A moment hierarchy for Ni₂₂ as a sawtooth ring of 11 triangles

All 22 sites are Ni²⁺ (s = 1). H = Σ J Sᵢ·Sⱼ over 33 bonds (model values, cm⁻¹):
J = 10 on 1–2, 3–4, 5–6, 7–8, 9–10, 11–12, 13–14, 15–16, 17–18, 19–20, 21–22
J = 8 on 1–3, 1–21, 3–5, 5–7, 7–9, 9–11, 11–13, 13–15, 15–17, 17–19, 19–21
J = −8 on 1–22, 2–3, 4–5, 6–7, 8–9, 10–11, 12–13, 14–15, 16–17, 18–19, 20–21
It has 3.1×10¹⁰ states and 11 site symmetries. Enclose its ground-state energy E₀.

Bounds are rounded outwards (lower ones down, upper ones up). Gaps and percentages come from the printed bounds.

Luttinger–Tisza. As a matrix, J + diag(μ) ⪰ 0 for μ = 33.2 on {1,3,5,7,9,11,13,15,17,19,21} and 17.8 on {2,4,6,8,10,12,14,16,18,20,22}. Then H + ½Σ μSᵢ² is a sum of squares, and E₀ ≥ −½Σ μ s(s+1) = −½(11×33.2×2 + 11×17.8×2) ≥ −561.00. With s² instead, unentangled states have ⟨H⟩ ≥ −280.50.

Or split H into solvable pieces and their symmetry images, and add up the minima. S(A) sums the spins on the sites A:
  8 S₁·S(2,3) ≥ −8×1×(2 + 1) = −24 [11 images]
  2 S₁·S₂ ≥ −2×1×(1 + 1) = −4 [11 images]
  −8 S₁·S₂₂ ≥ −8×1×1 = −8 [11 images]
Pairs in several pieces get their full J: 8 + 2 = 10 on 1–2 (and pairs equivalent by symmetry). So E₀ ≥ −11×24 − 11×4 − 11×8 = −396. Luttinger–Tisza's optimum would make −8 S₁·S₂₂ ≈ −15.8, below its minimum.

Singlets on 1–2, 3–4, 5–6, 7–8, 9–10, 11–12, 13–14, 15–16, 17–18, 19–20, 21–22 give E₀ ≤ −11×20 = −220.

Matrix-product states of spin 0 keeping 10, 30, 100 and 300 multiplets (9 s) certify E₀ ≤ −339.80, −340.86, −340.89 and −340.89. From below, minimize ⟨H⟩ over moments that obey ⟨O†O⟩ ≥ 0 for O in a growing span of operators, and two commutator conditions that any ground state meets. Quadratics are Sᵢ·Sⱼ, Sᵢ×Sⱼ and the symmetric traceless tensors SᵢᵃSⱼᵇ (also with i = j). Gaps are relative to the best trial energy, −340.89:
  the identity and the 22 spins, which is Luttinger–Tisza with the best μ (21 moments, <0.1 s): E₀ ≥ −560.90, gap 65%
  + quadratics on the 33 bonds (229 moments, 0.2 s): E₀ ≥ −349.32, gap 2.5%
  + quadratics on 77 pairs within distance 2 (801 moments, 2 s): E₀ ≥ −345.55, gap 1.4%
  + quadratics on 121 pairs within distance 3 (1603 moments, 12 s): E₀ ≥ −344.96, gap 1.2%
  + ⟨[H, Sᵢ·Sⱼ×Sₖ]⟩ = 0 on connected sites (1603 moments, 13 s): E₀ ≥ −344.95, gap 1.2%
  + ⟨[O†, [H, O]]⟩ ≥ 0 on bonds (1603 moments, 12 s): no gain at this precision
  + Sᵢ(Sⱼ·Sₖ) and Sᵢ·Sⱼ×Sₖ on connected sites (4297 moments, 59 s): E₀ ≥ −342.43, gap 0.45%
So −15.565 ≤ E₀/22 ≤ −15.495. Entanglement gains at least −280.5 + 340.89 = 60.39 cm⁻¹, and the enclosure's width, 1.54, is 2.6% of that.

The quadratics gain 215.94 in reaching −344.96. That bound falls to −360.55 (7% of the gain lost) without Sᵢ·Sⱼ, falls to −429.67 (39% of the gain lost) without Sᵢ×Sⱼ and barely changes without the tensors.

Uncertified mean ⟨Sᵢ·Sⱼ⟩ in the last relaxation (trial state in brackets), for 110 of the 231 pairs:
  distance 1: −1.514 (−1.513) on 11 pairs like 1–2, −1.086 (−1.074) on 11 pairs like 1–3, 0.913 (0.909) on 11 pairs like 1–22
  distance 2: 0.849 (0.832) on 11 pairs like 1–4, 0.662 (0.634) on 11 pairs like 1–5, −0.788 (−0.765) on 11 pairs like 1–20, −1.070 (−1.058) on 11 pairs like 2–4
  distance 3: −0.626 (−0.591) on 11 pairs like 1–6
  distance 4: 0.430 (0.379) on 11 pairs like 1–8
  distance 5: −0.243 (−0.201) on 11 pairs like 1–10
The pieces' gap of 16% arises as the trial state's unrounded correlations give 8 S₁·S(2,3) ≈ −20.7 against −24, 2 S₁·S₂ ≈ −3.03 against −4 and −8 S₁·S₂₂ ≈ −7.27 against −8.

With ⟨H⟩ at most the trial energy, quadratics and commutators certify that in any ground state ⟨Sᵢ·Sⱼ⟩, averaged over the 11 pairs like 1–22, is in [0.847, 0.959], out of [−2, 1]. Likewise S(S+1) ≤ 8.9, so the total spin is at most 2.